Sturmian bounds for Li₂He₂H₃¹²⁺ as a piece of the square lattice

Nuclei 1–7, of charges 2, 2, 3, 1, 3, 1, 1, are fixed in the xy plane at (0,0), (0,2), (1,0), (1,1), (1,2), (2,1) and (3,1), in units of 0.5. An electron in ℝ³, at distances r₁, …, r₇ from them, has H = −½Δ − 2/r₁ − 2/r₂ − 3/r₃ − 1/r₄ − 3/r₅ − 1/r₆ − 1/r₇ in atomic units. We enclose its ground energy E.

Bounds are rounded outwards (lower ones down, upper ones up), and the ratios Mv/v up for E's lower bound and down for its upper one. Gaps and percentages of −E come from the printed bounds.

The point group C₂v makes the sites within {1,2} and {3,5} equivalent. The table gives the distances Rᵢⱼ, the potential of the other charges Zⱼ, and ⟨H⟩ (rounded up) in each nucleus's own 1s orbital. Distances, overlaps and matrices are shown rounded, but used unrounded.
site | to 1 | to 2 | to 3 | to 4 | to 5 | to 6 | to 7 | Σ Zⱼ/Rᵢⱼ | 1s energy
1 | 0 | 1 | 0.5 | 0.707 | 1.12 | 1.12 | 1.58 | 13.6 | −13.5
3 | 0.5 | 1.12 | 0 | 0.5 | 1 | 0.707 | 1.12 | 13.1 | −16.7
4 | 0.707 | 0.707 | 0.5 | 0 | 0.5 | 0.5 | 1 | 20.7 | −10.8
6 | 1.12 | 1.12 | 0.707 | 0.5 | 0.707 | 0 | 0.5 | 16.1 | −10.0
7 | 1.58 | 1.58 | 1.12 | 1 | 1.12 | 0.5 | 0 | 10.9 | −8.53
Site 3 gives E ≤ −16.7, and merging all 13 units of charge gives E ≥ −84.5.

In the inner product of −½Δ + k²/2, k/rᵢ = Σₙ Pᵢₙ/n, where Pᵢₙ projects on the n² Sturmians of shell n about site i (hydrogen orbitals, all with exponent k). So H ≥ −k²/2 exactly when K = Σ ZᵢPᵢₙ/n is at most k (Birman–Schwinger). Past shell N, replacing 1/n by 1/(N+1) raises K and gives a lower bound on E, while replacing it by 0 gives an upper bound. As Σₙ Pᵢₙ = 1, either leaves a finite matrix.

For N = 1, K ≤ 6.5 + ½Σ ZᵢPᵢ₁, and that sum's nonzero eigenvalues are those of Mᵢⱼ = S(Rᵢⱼ)Zⱼ, with the overlap S(R) = (1+kR)e^(−kR). For a positive v, the top one lies between the least and greatest (Mv)ᵢ/vᵢ (Collatz–Wielandt). At k = 8.2, S(0.5) = 0.085, S(0.707) = 0.021, S(1) = 0.0025, S(1.12) = 0.0011 and the rest are under 0.0005. Here are M, with its columns summed over equivalent sites, and a v:
M | 1,2 | 3,5 | 4 | 6 | 7 | v | Mv/v
1 | 2.005 | 0.257 | 0.021 | 0.001 | <0.001 | 1 | 2.284
3 | 0.171 | 3.008 | 0.085 | 0.021 | 0.001 | 1 | 3.285
4 | 0.082 | 0.507 | 1 | 0.085 | 0.003 | 1 | 1.677
6 | 0.004 | 0.124 | 0.085 | 1 | 0.085 | 1 | 1.297
7 | <0.001 | 0.006 | 0.003 | 0.085 | 1 | 1 | 1.094
So K ≤ 6.5 + 3.285/2 ≤ 8.2, and E ≥ −33.62.
For the upper bound, K ≥ Σ ZᵢPᵢ₁. At k = 4.2, S(0.5) = 0.380, S(0.707) = 0.204, S(1) = 0.078, S(1.12) = 0.052 and S(1.58) = 0.010. Here are M, with its columns summed over equivalent sites, and a v:
M | 1,2 | 3,5 | 4 | 6 | 7 | v | Mv/v
1 | 2.156 | 1.295 | 0.204 | 0.052 | 0.010 | 4 | 4.394
3 | 0.863 | 3.234 | 0.380 | 0.204 | 0.052 | 6 | 4.236
4 | 0.815 | 2.278 | 1 | 0.380 | 0.078 | 5 | 4.628
6 | 0.208 | 1.222 | 0.380 | 1 | 0.380 | 3 | 4.481
7 | 0.040 | 0.312 | 0.078 | 0.380 | 1 | 1 | 4.561
So K reaches 4.236 ≥ 4.2, and E ≤ −8.82.

More shells, with k tuned, give these bounds in interval arithmetic. Only functions invariant under C₂v are needed, as the ground state is positive.
N | functions | tail 13/(N+1) | lower | upper | gap/(−E) | time
1 | 5 | 13/2 | −32.4 | −9.0 | 124% | 70 ms
2 | 17 | 13/3 | −22.2 | −13.3 | 47% | 40 ms
3 | 41 | 13/4 | −19.8 | −16.4 | 18% | 60 ms
4 | 79 | 13/5 | −19.3 | −17.9 | 7.4% | 50 ms
6 | 214 | 13/7 | −18.98 | −18.72 | 1.4% | 0.1 s
8 | 450 | 13/9 | −18.94 | −18.82 | 0.64% | 0.5 s
12 | 1337 | 1 | −18.906 | −18.872 | 0.18% | 4.7 s
13 | 1666 | 13/14 | −18.904 | −18.875 | 0.15% | 6.4 s
From N = 8 to 13 the gap falls like N^−2.9. The upper bound passes site 3's −16.7 by N = 4. An uncertified Ritz calculation in 337 Gaussians gives −18.892.

A cut only misprices the weight beyond it. Here, uncertified, are the N = 13 trial state's weights ⟨Pᵢₙ⟩ in percent, the Gaussians' ⟨1/rᵢ⟩ = −∂E/∂Zᵢ, and the same derivative of the N = 2 lower bound.
site | n=1 | 2 | 3 | 4 | 5 | 6 | n>6 | ⟨1/rᵢ⟩ | at N=2
1 | 9.7 | 25.1 | 30.8 | 19.0 | 8.7 | 2.6 | 4.1 | 1.56 | 2.28
3 | 29.3 | 26.9 | 20.8 | 13.1 | 5.4 | 1.7 | 2.8 | 2.15 | 3.48
4 | 37.1 | 40.3 | 18.3 | 1.3 | 1.4 | 0.6 | 1.0 | 2.51 | 2.57
6 | 7.7 | 28.3 | 38.6 | 17.0 | 3.9 | 1.9 | 2.6 | 1.58 | 2.00
7 | 0.3 | 3.0 | 14.3 | 31.5 | 30.0 | 10.8 | 10.1 | 0.917 | 1.83
So ⟨−½Δ⟩ ≈ −18.89 + 4×1.56 + 6×2.15 + 2.51 + 1.58 + 0.917 ≈ 5.3. Cutting only some sites from 8 shells to 2 drops the lower bound from −18.94 to −19.77 for {3,5} (4.4% of −E), −19.72 for {1,2} (4.1%), −19.38 for {7} (2.3%), −19.06 for {6} (0.64%) and −18.97 for {4} (0.16%).

Changing the charge of {3,5}, at N = 8:
charge | E
0.75 | [−10.347, −10.321]
1.5 | [−12.974, −12.944]
2.25 | [−15.824, −15.773]
3 | [−18.94, −18.82]
3.75 | [−22.36, −22.13]
4.5 | [−26.19, −25.74]
E is concave in it, with slope −2⟨1/r₃⟩. So the chords from 3 to 2.25 and 3.75 prove 1.9 ≤ ⟨1/r₃⟩ ≤ 2.36.